Barta's bound for the XXZ model on a 12-site fragment of the simple cubic lattice

For 12 spins 1/2, H = Σ (SᵢˣSⱼˣ + SᵢʸSⱼʸ + 2 SᵢᶻSⱼᶻ) over 15 bonds: 1–2, 1–7, 2–3, 2–8, 3–4, 3–9, 4–5, 4–10, 5–11, 6–9, 7–8, 8–9, 9–10, 9–12, 10–11. Bound the lowest energy E with total Sᶻ = 1, and the step from E to the lowest energy with Sᶻ = 2.

Bounds are rounded outwards (lower ones down, upper ones up) unless marked “about”, and the stars' minima are rounded down. Errors and the step's range come from the printed bounds.

Rotating the sublattice {2,4,7,9,11} by π about z (Marshall) makes every exchange element −1/2, so E ≥ min Hψ/ψ for any ψ > 0 on the 792 configurations with 5 spins down. If a counts antiparallel bonds, ψ = 1 has Hψ/ψ = 7.5 − 1.5a. As a is at most 15 and averages 15×2×5×7/(12×11) = 175/22, −15 ≤ E ≤ −4.431.

Take ψ = tᵃ with t = 1.47. Exchanging an antiparallel bond's spins adds −½t^(the change in a) to the diagonal energy. The worst configuration at each a:
a | configurations | down spins of the worst | Hψ/ψ
15 | 1 | {2,4,7,9,11} | −7.5 − ½(2t⁻² + 4t⁻³ + 6t⁻⁴ + 3t⁻⁶) ≥ −9.384
13 | 5 | {2,5,7,9,10} | −5.5 − ½(1 + 2t⁻¹ + 6t⁻² + 2t⁻³ + 2t⁻⁴) ≥ −8.598
12 | 12 | {2,4,7,9,10} | −4.5 − ½(t³ + t + 4t⁻² + 2t⁻³ + 4t⁻⁴) ≥ −8.492
11 | 45 | {4,7,8,9,11} | −3.5 − ½(t⁴ + t² + 5t⁻² + 2t⁻³ + 2t⁻⁴) ≥ −8.602
10 | 78 | {1,4,8,9,10} | −2.5 − ½(t³ + t + 5 + 2t⁻¹ + t⁻²) ≥ −8.235
9 | 141 | {2,3,4,7,11} | −1.5 − ½(t⁶ + 2 + 4t⁻¹ + 2t⁻²) ≥ −9.369
8 | 190 | {3,4,7,9,10} | −0.5 − ½(t⁴ + 2t³ + 4 + t⁻¹) ≥ −8.352
7 | 162 | {2,3,4,5,7} | 0.5 − ½(t⁶ + t⁴ + t² + 1 + 2t⁻¹ + t⁻²) ≥ −9.373
6 | 106 | {2,5,7,8,11} | 1.5 − ½(t⁶ + 2t³ + t² + 1 + t⁻¹) ≥ −8.643
5 | 40 | {1…5} | 2.5 − ½(t⁶ + 2t⁴ + 2t²) ≥ −9.376
4 | 6 | {1,2,5,7,8} | 3.5 − ½(t⁶ + t⁴ + t + 1) ≥ −5.115
3 | 6 | {1,2,6,7,8} | 4.5 − ½(2t⁴ + t²) ≥ −1.250
So E ≥ −9.384. Raising t worsens the row a = 5, and lowering it a = 15. Numerically, those values of a hold 0.0054% and 66% of the true state's weight.

For comparison, a star of d bonds with Sᶻ = m has its lowest level at −Δ/4 − ½√((d+1)²/4 + (Δ² − 1)m²) if |m| ≤ (d − 1)/2, where Δ = 2 is the zz coupling. Its polarized states, at Δd/4, lie higher. H is the sum of the stars of 2, 3 and 5 bonds around {2,4,7,9,11}, with the minima −0.5 − ½√(1.5² + 3×0.5²), −0.5 − ½√(2² + 3×1²) and −0.5 − ½√(3² + 3×2²), so E ≥ −2×1.367 − 2×1.823 − 2.792 = −9.172.

The eigenvector certifies −8.60699 ≤ E ≤ −8.60698. Barta's and Rayleigh's bounds, each optimized, with parameters counted after symmetry and errors relative to that upper end:
  tᵃ (1 parameter): −9.383 (9.0%) and −7.956 (7.6%)
  a factor per bond and site (14 parameters): −8.746 (1.6%) and −8.448 (1.8%)
  + pairs at distance 2 (25 parameters, 0.1 s): −8.683 (0.88%) and −8.593 (0.16%)
  + all pairs (31 parameters, 0.1 s): −8.666 (0.69%) and −8.594 (0.15%)
Rayleigh's best t is about 2.219, and at its unrounded value Barta's bound is about −86.3.

With 4 spins down, such functions give [−6.858, −6.652]. So by them alone the step lies between −6.858 + 8.594 = 1.736 and −6.652 + 8.666 = 2.014. That sector's eigenvector certifies [−6.68475, −6.68474], and the two eigenvectors narrow the difference to [1.92223, 1.92225].